Nucleation of superconductivity in a film in a stepped magnetic field

The linearized Ginzburg–Landau operator H = −∂²/∂x² + (−i∂/∂y − A(x))² acts in the continuum strip, with ∂ψ/∂x = ½ψ at x = 0 and ψ = 0 at x = 3. The field B = A′ is 0 for 0 < x < 2 and 1 for 2 < x < 3, and A(0) = 0. Enclose E, the bottom of the spectrum.

Bounds are rounded outwards (lower ones down, upper ones up), and the least values of G and the parabolas' minima are rounded down. Gaps come from the printed numbers.

Here A = 0 and x − 2 in turn. For ψ = e^(iky)f(x), the potential for f is (A − k)², with lowest level E(k).

From above, take f = 3 + 2x − x² on 0 < x < 3.
x | ∫f² | ∫f′² | ∫Af² | ∫A²f²
0 to 2 | 406/15 | 8/3 | 0 | 0
2 to 3 | 53/15 | 28/3 | 29/30 | 43/105
The best k is ⟨A⟩ ≈ 0.0316, with energy 0.3922 + 0.0134 − 0.0010 + 0.1471 (the last from the boundary), so E ≤ 0.552.

At k = 0, for any continuous F, expanding ∫(f′ + Ff)² ≥ 0 bounds E(k) by the least of G = F′ − F² + A².
x | F | G | least
0 to 0.25 | −0.5 + 0.6x | 0.35 + 0.6x − 0.36x² | 0.350
0.25 to 0.5 | −0.47 + 0.48x | 0.2591 + 0.4512x − 0.2304x² | 0.357
0.5 to 0.75 | −0.43 + 0.4x | 0.2151 + 0.344x − 0.16x² | 0.347
0.75 to 1 | −0.4 + 0.36x | 0.2 + 0.288x − 0.1296x² | 0.343
1 to 1.25 | −0.4 + 0.36x | 0.2 + 0.288x − 0.1296x² | 0.357
1.25 to 1.5 | −0.4 + 0.36x | 0.2 + 0.288x − 0.1296x² | 0.340
1.5 to 1.75 | −0.46 + 0.4x | 0.1884 + 0.368x − 0.16x² | 0.342
1.75 to 2 | −0.6 + 0.48x | 0.12 + 0.576x − 0.2304x² | 0.350
2 to 2.25 | −0.68 + 0.52x | 4.0576 − 3.2928x + 0.7296x² | 0.342
2.25 to 2.5 | −0.68 + 0.52x | 4.0576 − 3.2928x + 0.7296x² | 0.342
2.5 to 2.75 | −0.58 + 0.48x | 4.1436 − 3.4432x + 0.7696x² | 0.345
2.75 to 3 | −0.14 + 0.32x | 4.3004 − 3.9104x + 0.8976x² | 0.334
The boundary term has the right sign, as F(0) = −0.5 ≥ −0.5, so E(0) ≥ 0.334, against an uncertified estimate of 0.534.

A ranges from 0 to 1, and beyond those k the potential only rises. In between, E(k) − k² is a minimum of functions linear in k, so it's concave and lies above its chords. Fine step potentials bound E(k) at each node:
k | E(k) ≥ | parabola below E back to the last node (rounded) | its minimum
0 | 0.534 | – | –
1 | 1.485 | k² − 0.0490k + 0.5340 | 0.533 at 0.02
The weakest stretch, 0 to 1, gives E ≥ 0.533.

Finite elements at k = 0.021 give E ≤ 0.533792. Adding nodes where the bound is weakest, with each E(k) bounded to five places:
nodes | weakest k | lower | gap/max abs(B) | seconds
2 | 0.02 | 0.53362 | 1.7e-4 | 0.07
3 | 0.02 | 0.533755 | 3.7e-5 | 0.09
With 3 nodes, the parabolas stay above the unrounded upper bound outside [0, 0.2], so any minimizing k lies there.

At k = 0.021, ⟨x⟩ ≈ 1.05, ⟨(A − k)²⟩ ≈ 0.00806 and E″ ≈ 2.0, and the regions hold 0.9175 and 0.0825 of the state (uncertified).